Two-electron density-matrix bounds for the metaphosphate ion (PO₃⁻) with P–O1 at 3 Å, (8e, 8o)

The model geometry is planar D3h, with these bond lengths in Å: each P–O 1.50. From there P–O1 is set to 3 Å, the pieces moving rigidly. H is the Coulomb Hamiltonian of 8 electrons in the 8 natural orbitals of a ¹A₁ CASSCF/def2-SVP solution, with 16 inner orbitals (8 a₁, 3 b₁, 5 b₂) kept full. This finite model is defined by its integrals in double precision, and its lower bounds say nothing about the continuum.

Orbitals (C2v labels; main atomic weights; outer means beyond the valence shells):
1 (a₁): σ(P–O2, P–O3); O2/O3 2p 55%, P 3s 35%
2 (b₂): σ(P–O2, P–O3); O2/O3 2p 74%, P 3p 23%
3 (a₂): nonbonding π; O2/O3 2p 98%
4 (a₁): mixed; O1 2p 28%, P 3p 24%, O2/O3 2p 23%
5 (a₁): σ*(P–O1); O1 2p 66%, P 3s 12%
6 (b₁): π*(P–O2, P–O3); P 3p 59%, O2/O3 2p 34%
7 (b₂): σ*(P–O2, P–O3); P 3p 57%, O2/O3 2p 17%, non-valence 15%
8 (a₁): partly outer

The determinant Φ with occupations |22220000⟩ lies at −564.8488 hartree. E is H's lowest singlet eigenvalue, in millihartree (mEh) from there, and −E will be called the correlation energy. How closely does each positivity condition bound E, and what does it forbid?

Energy bounds are rounded outwards (lower ones down, upper ones up). The gaps and percentages that follow come from the printed numbers, and are rounded down where marked ≥.

⟨H⟩ is linear in the one- and two-electron density matrices (the moments), so its minimum under conditions that every state obeys is a lower bound, here certified in interval arithmetic. The minimizing moments are called the optimum. With annihilators a, occupations n = a†a and their total N, ⟨B†B⟩ ≥ 0 for any linear combination B of monomials aa (D), a†a† (Q) or a†a (G). For aaa (T1) or a†aa (T2), the three-electron terms cancel in ⟨B†B + BB†⟩ ≥ 0. The moments are spin-invariant, and obey the sum rules ⟨X(N − 8)⟩ = ⟨XS_z⟩ = 0 for X = 1 or a†a. So the 8 electrons form 10 singlet and 18 triplet pairs, as do the 8 holes. The 337 distinct moments fill blocks of these sizes.
operators | A₁ | A₂ | B₁ | B₂
D, Q, spin 0 | 15 | 6 | 6 | 9
D, Q, spin 1 | 7 | 6 | 6 | 9
G, spin 0 | 22 | 12 | 12 | 18
G, spin 1 | 22 | 12 | 12 | 18
T1, spin 1/2 | 48 | 37 | 37 | 46
T1, spin 3/2 | 10 | 15 | 15 | 16
T2, spin 1/2 | 148 | 112 | 112 | 140
T2, spin 3/2 | 58 | 52 | 52 | 62

H couples Φ by V = 149 mEh to a function with occupations |22202000⟩ that lies Δ = 447 above it, so those two alone reach about Δ/2 − √(V² + Δ²/4) = −45. Full CI (480 ¹A₁ functions) gives a state Ψ with the leading weights |22220000⟩ 0.869, |22202000⟩ 0.084, |22020200⟩ 0.011, |21121100⟩ 0.0046, |22110110⟩ 0.0039, |21120101⟩ 0.0025 and occupations 1.985, 1.975, 1.959, 1.812, 0.190, 0.042, 0.024, 0.013. Ψ proves E ≤ −122.605 and is numerically exact, so a lower bound's gap to that is its own slack. Among cheaper upper bounds, CISD (48 functions) gives −112.9, CISDT (154 functions) gives −116.0 and CISDTQ (326 functions) gives −122.414.

In the ladder, Pauli caps each spin orbital at one electron. An eigenvalue is the least value of a condition's mean square over B with coefficients of norm 1, and the last column has those below −10⁻⁵ of the next two conditions, at each optimum.
conditions | E ≥ | gap | gap over −E | seconds | eigenvalues
D | −5885 | 5762.395 | 4700% | 0.05 | Q −3.0, G −12
D+Pauli | −3699 | 3576.395 | 2917% | 0.06 | Q −1.0, G −6.0
DQ | −411 | 288.395 | 235% | 0.07 | G −0.61, T1 −0.22
DG | −138.64 | 16.035 | 13% | 0.1 | Q −0.036, T1 −0.036
DQG | −135.45 | 12.845 | 10% | 0.1 | T1 −0.010, T2 −0.015
DQG+T1 | −127.30 | 4.695 | 3.8% | 0.3 | T2 −0.0018
DQG+T2 | −123.150 | 0.545 | 0.44% | 1.5 | –
DQG+T1+T2 | −123.150 | 0.545 | 0.44% | 1.7 | –

D alone lets orbital 2 [σ(P–O2, P–O3)] hold 3.74 electrons, and Pauli closes 38% of the D gap.

The D+Pauli optimum violates Q, for example on orbital 3 [nonbonding π]. For B = a†₃↑a†₃↓, B†B = (1−n₃↑)(1−n₃↓) = 1 − n₃↑ − n₃↓ + n₃↑n₃↓ has the mean 0.013 in Ψ, but −0.977 in that optimum. In all, Q closes 92% of the D+Pauli gap. Imposing this inequality alone gives E ≥ −3528, or 5.2% of the gain from Q.

The DQ optimum violates G, for example on orbitals 6 [π*(P–O2, P–O3)] and 7 [σ*(P–O2, P–O3)]. For B = a†₆↑a₇↑, B†B = (1−n₆↑)n₇↑ = n₇↑ − n₆↑n₇↑ has the mean 0.010 in Ψ, but −0.042 in that optimum. In all, G closes 96% of the DQ gap. Imposing this inequality alone gives E ≥ −407, or 1.5% of the gain from G. All of G on these 2 orbitals gives E ≥ −406, or 1.8% of that gain.

The DG optimum violates Q, for example on orbitals 3 [nonbonding π] and 6 [π*(P–O2, P–O3)]. Take B₁ = a†₆↑a†₆↓ and B₂ = a†₃↑a†₃↓.
rounded mean of | Ψ | DG
B₁†B₁ = (1−n₆↑)(1−n₆↓) = 1 − n₆↑ − n₆↓ + n₆↑n₆↓ | 0.971 | 0.970
B₂†B₂ = (1−n₃↑)(1−n₃↓) = 1 − n₃↑ − n₃↓ + n₃↑n₃↓ | 0.013 | 0.006
B₁†B₂ = a₆↓a₆↑a†₃↑a†₃↓ = a†₃↑a†₃↓a₆↓a₆↑ | −0.111 | −0.116
In the last column the cross term's size exceeds the Cauchy–Schwarz limit √(0.970×0.006) = 0.076. For B = B₁ + 6B₂, ⟨B†B⟩ = 0.970 + 36×0.006 − 12×0.116 = −0.206, against 0.107 in Ψ. In all, Q closes 20% of the DG gap. Imposing this 2×2 block alone gives E ≥ −138.27, or 12% of the gain from Q. All of Q on these 2 orbitals gives E ≥ −138.27, or 12% of that gain.

The DQG optimum violates T1, for example on orbitals 3 [nonbonding π] and 6 [π*(P–O2, P–O3)]. For B = a₆↑a₃↓a₃↑ (braces are anticommutators), {B†, B} = n₃↑n₃↓n₆↑ + (1−n₃↑)(1−n₃↓)(1−n₆↑) = 1 − n₃↑ − n₃↓ − n₆↑ + n₃↑n₃↓ + n₃↑n₆↑ + n₃↓n₆↑ has the mean 0.001 in Ψ, but −0.002 in that optimum. In all, T1 closes 63% of the DQG gap. Imposing this inequality alone gives E ≥ −135.18, or 3.3% of the gain from T1. All of T1 on these 2 orbitals gives E ≥ −135.18, or 3.3% of that gain.

The DQG optimum violates T2, for example on orbitals 1 [σ(P–O2, P–O3)], 4 [mixed] and 6 [π*(P–O2, P–O3)]. Take B₁ = a†₄↓a₆↓a₁↑ and B₂ = a†₄↓a₆↓a₄↑.
rounded mean of | Ψ | DQG
{B₁†, B₁} = n₁↑(1−n₄↓)n₆↓ + (1−n₁↑)n₄↓(1−n₆↓) = n₄↓ − n₁↑n₄↓ + n₁↑n₆↓ − n₄↓n₆↓ | 0.0073 | 0.0053
{B₂†, B₂} = n₄↑(1−n₄↓)n₆↓ + (1−n₄↑)n₄↓(1−n₆↓) | 0.0059 | 0.0031
{B₁†, B₂} = [(1−n₄↓)n₆↓ − n₄↓(1−n₆↓)]a†₁↑a₄↑ = −(n₄↓ − n₆↓)a†₁↑a₄↑ | 0.0029 | 0.0069
In the last column the cross term's size exceeds the Cauchy–Schwarz limit √(0.0053×0.0031) = 0.0041. For B = B₁ − B₂, ⟨B†B + BB†⟩ = 0.0053 + 0.0031 − 2×0.0069 = −0.0054, against 0.0074 in Ψ. In all, T2 closes 96% of the DQG gap. Imposing this 2×2 block alone gives E ≥ −135.41, or 0.3% of the gain from T2. All of T2 on these 3 orbitals gives E ≥ −135.34, or 0.9% of that gain.

The DQG+T1 optimum violates T2, for example on orbitals 1, 2 [σ(P–O2, P–O3)], 3 [nonbonding π], 6 [π*(P–O2, P–O3)] and 7 [σ*(P–O2, P–O3)]. Take B₁ = a†₇↓a₆↑a₁↑, B₂ = a†₂↓a₃↑a₂↑ and B₃ = a†₆↓a₆↑a₃↑, with {B₁†, B₂} = 0.
rounded mean of | Ψ | DQG+T1
{B₁†, B₁} = n₁↑n₆↑(1−n₇↓) + (1−n₁↑)(1−n₆↑)n₇↓ = n₇↓ + n₁↑n₆↑ − n₁↑n₇↓ − n₆↑n₇↓ | 0.02065 | 0.02199
{B₂†, B₂} = n₂↑(1−n₂↓)n₃↑ + (1−n₂↑)n₂↓(1−n₃↑) | 0.00743 | 0.00709
{B₃†, B₃} = n₃↑n₆↑(1−n₆↓) + (1−n₃↑)(1−n₆↑)n₆↓ | 0.00051 | 0.00035
{B₁†, B₃} = −[n₆↑ + (1−n₆↑)]a†₁↑a†₆↓a₇↓a₃↑ = −a†₁↑a†₆↓a₇↓a₃↑ | −0.00204 | −0.00289
{B₂†, B₃} = −[n₃↑ + (1−n₃↑)]a†₂↑a†₆↓a₆↑a₂↓ = −a†₂↑a†₆↓a₆↑a₂↓ | −0.00087 | −0.00116
For B = B₁ + B₂ + 6B₃, the last column gives ⟨B†B + BB†⟩ = 0.02199 + 0.00709 + 36×0.00035 − 12×0.00289 − 12×0.00116 = −0.00692, against 0.01152 in Ψ. In all, T2 closes 88% of the DQG+T1 gap. Imposing this 3×3 block alone gains next to nothing. All of T2 on these 5 orbitals gives E ≥ −127.27, or 0.7% of the gain from T2.

The optima's moments, here and above, are uncertified. In this selection, n with no arrow counts both spins, and S is an orbital's spin.
rounded mean of | Ψ | DQG+T1+T2 | DQG+T1 | DQG | DQ
n₁ | 1.985 | 1.985 | 1.983 | 1.978 | 1.866
n₂ | 1.975 | 1.975 | 1.973 | 1.971 | 1.795
n₃ | 1.959 | 1.958 | 1.955 | 1.947 | 1.786
n₄ | 1.812 | 1.811 | 1.803 | 1.806 | 1.629
n₅ | 0.190 | 0.191 | 0.199 | 0.203 | 0.479
n₆ | 0.042 | 0.043 | 0.049 | 0.051 | 0.214
n₇ | 0.024 | 0.024 | 0.025 | 0.028 | 0.143
n₈ | 0.013 | 0.014 | 0.014 | 0.016 | 0.088
a†₅↑a†₅↓a₄↓a₄↑ | −0.278 | −0.278 | −0.283 | −0.281 | −0.258
a†₆↑a†₆↓a₃↓a₃↑ | −0.111 | −0.112 | −0.116 | −0.117 | −0.296
a†₇↑a†₇↓a₂↓a₂↑ | −0.047 | −0.047 | −0.050 | −0.053 | −0.132
S₃·S₆ | −0.011 | −0.010 | −0.011 | −0.011 | 0.000

So −123.150 ≤ E ≤ −122.605. CISD provably holds at least 112.9/135.45 ≥ 83.3% of the correlation energy by DQG, and 112.9/123.150 ≥ 91.6% by DQG+T1+T2.